Sturmian bounds for Be₂Li₂H₄¹⁷⁺ as a piece of the face-centred cubic lattice

Nuclei 1–8, of charges 4, 3, 1, 1, 1, 3, 1, 4, are fixed at (0,0,1), (0,1,0), (0,2,1), (1,0,0), (1,1,1), (1,2,0), (2,1,0) and (2,2,1), in units of 0.5/√2. An electron in ℝ³, at distances r₁, …, r₈ from them, has H = −½Δ − 4/r₁ − 3/r₂ − 1/r₃ − 1/r₄ − 1/r₅ − 3/r₆ − 1/r₇ − 4/r₈ in atomic units. We enclose its ground energy E.

Bounds are rounded outwards (lower ones down, upper ones up), and the ratios Mv/v up for E's lower bound and down for its upper one. Gaps and percentages of −E come from the printed bounds.

The point group Cs makes the sites within {1,8}, {2,6} and {4,7} equivalent. The table gives the distances Rᵢⱼ, the potential of the other charges Zⱼ, and ⟨H⟩ (rounded up) in each nucleus's own 1s orbital. Distances, overlaps and matrices are shown rounded, but used unrounded.
site | to 1 | to 2 | to 3 | to 4 | to 5 | to 6 | to 7 | to 8 | Σ Zⱼ/Rᵢⱼ | 1s energy
1 | 0 | 0.5 | 0.707 | 0.5 | 0.5 | 0.866 | 0.866 | 1 | 20.0 | −27.4
2 | 0.5 | 0 | 0.5 | 0.5 | 0.5 | 0.5 | 0.707 | 0.866 | 26.0 | −27.8
3 | 0.707 | 0.5 | 0 | 0.866 | 0.5 | 0.5 | 0.866 | 0.707 | 27.6 | −14.9
4 | 0.5 | 0.5 | 0.866 | 0 | 0.5 | 0.707 | 0.5 | 0.866 | 28.0 | −14.9
5 | 0.5 | 0.5 | 0.5 | 0.5 | 0 | 0.5 | 0.5 | 0.5 | 34.0 | −15.7
Site 2 gives E ≤ −27.8, and merging all 18 units of charge gives E ≥ −162.

In the inner product of −½Δ + k²/2, k/rᵢ = Σₙ Pᵢₙ/n, where Pᵢₙ projects on the n² Sturmians of shell n about site i (hydrogen orbitals, all with exponent k). So H ≥ −k²/2 exactly when K = Σ ZᵢPᵢₙ/n is at most k (Birman–Schwinger). Past shell N, replacing 1/n by 1/(N+1) raises K and gives a lower bound on E, while replacing it by 0 gives an upper bound. As Σₙ Pᵢₙ = 1, either leaves a finite matrix.

For N = 1, K ≤ 9 + ½Σ ZᵢPᵢ₁, and that sum's nonzero eigenvalues are those of Mᵢⱼ = S(Rᵢⱼ)Zⱼ, with the overlap S(R) = (1+kR)e^(−kR). For a positive v, the top one lies between the least and greatest (Mv)ᵢ/vᵢ (Collatz–Wielandt). At k = 11.2, S(0.5) = 0.024, S(0.707) = 0.0032, S(0.866) = 0.00066 and the rest are under 0.0005. Here are M, with its columns summed over equivalent sites, and a v:
M | 1,8 | 2,6 | 3 | 4,7 | 5 | v | Mv/v
1 | 4.001 | 0.075 | 0.003 | 0.025 | 0.024 | 1 | 4.129
2 | 0.100 | 3.073 | 0.024 | 0.028 | 0.024 | 1 | 3.250
3 | 0.026 | 0.146 | 1 | 0.001 | 0.024 | 1 | 1.199
4 | 0.100 | 0.083 | 0.001 | 1.024 | 0.024 | 1 | 1.233
5 | 0.195 | 0.146 | 0.024 | 0.049 | 1 | 1 | 1.415
So K ≤ 9 + 4.129/2 ≤ 11.2, and E ≥ −62.72.
For the upper bound, K ≥ Σ ZᵢPᵢ₁. At k = 5.4, S(0.5) = 0.249, S(0.707) = 0.106, S(0.866) = 0.053 and S(1) = 0.029. Here are M, with its columns summed over equivalent sites, and a v:
M | 1,8 | 2,6 | 3 | 4,7 | 5 | v | Mv/v
1 | 4.116 | 0.905 | 0.106 | 0.302 | 0.249 | 4 | 5.410
2 | 1.206 | 3.746 | 0.249 | 0.354 | 0.249 | 4 | 5.440
3 | 0.847 | 1.492 | 1 | 0.106 | 0.249 | 2 | 6.155
4 | 1.206 | 1.063 | 0.053 | 1.249 | 0.249 | 2 | 6.213
5 | 1.989 | 1.492 | 0.249 | 0.497 | 1 | 3 | 6.138
So K reaches 5.410 ≥ 5.4, and E ≤ −14.58.

More shells, with k tuned, give these bounds in interval arithmetic. Only functions invariant under Cs are needed, as the ground state is positive.
N | functions | tail 18/(N+1) | lower | upper | gap/(−E) | time
1 | 5 | 9 | −60.6 | −14.8 | 138% | 40 ms
2 | 23 | 6 | −39.3 | −23.0 | 49% | 30 ms
3 | 62 | 9/2 | −34.6 | −29.2 | 16% | 40 ms
4 | 130 | 18/5 | −33.7 | −32.0 | 5.1% | 50 ms
6 | 385 | 18/7 | −33.37 | −33.04 | 0.99% | 0.2 s
8 | 852 | 2 | −33.31 | −33.16 | 0.45% | 0.8 s
10 | 1595 | 18/11 | −33.277 | −33.199 | 0.23% | 3.8 s
From N = 6 to 10 the gap falls like N^−2.8. The upper bound passes site 2's −27.8 by N = 3. An uncertified Ritz calculation in 434 Gaussians gives −33.248.

A cut only misprices the weight beyond it. Here, uncertified, are the N = 10 trial state's weights ⟨Pᵢₙ⟩ in percent, the Gaussians' ⟨1/rᵢ⟩ = −∂E/∂Zᵢ, and the same derivative of the N = 2 lower bound.
site | n=1 | 2 | 3 | 4 | 5 | n>5 | ⟨1/rᵢ⟩ | at N=2
1 | 12.0 | 20.4 | 28.6 | 22.8 | 10.0 | 6.2 | 2.03 | 4.67
2 | 24.1 | 35.2 | 26.0 | 9.6 | 2.7 | 2.4 | 2.69 | 3.14
3 | 6.6 | 29.2 | 42.5 | 16.9 | 2.0 | 2.8 | 2.02 | 2.67
4 | 6.0 | 26.3 | 39.1 | 20.0 | 5.0 | 3.6 | 1.94 | 2.72
5 | 21.5 | 44.2 | 28.1 | 3.4 | 1.2 | 1.6 | 2.72 | 2.96
So ⟨−½Δ⟩ ≈ −33.25 + 8×2.03 + 6×2.69 + 2.02 + 2×1.94 + 2.72 ≈ 7.8. Cutting only some sites from 8 shells to 2 drops the lower bound from −33.31 to −35.53 for {1,8} (6.7% of −E), −34.07 for {2,6} (2.3%), −33.66 for {4,7} (1.1%), −33.44 for {3} (0.39%) and −33.36 for {5} (0.15%).

Changing the charge of {5}, at N = 8:
charge | E
0.25 | [−31.34, −31.18]
0.5 | [−31.98, −31.83]
0.75 | [−32.63, −32.48]
1 | [−33.31, −33.16]
1.25 | [−33.99, −33.85]
1.5 | [−34.69, −34.55]
E is concave in it, with slope −⟨1/r₅⟩. So the chords from 1 to 0.25 and 1.5 prove 2.4 ≤ ⟨1/r₅⟩ ≤ 3.06.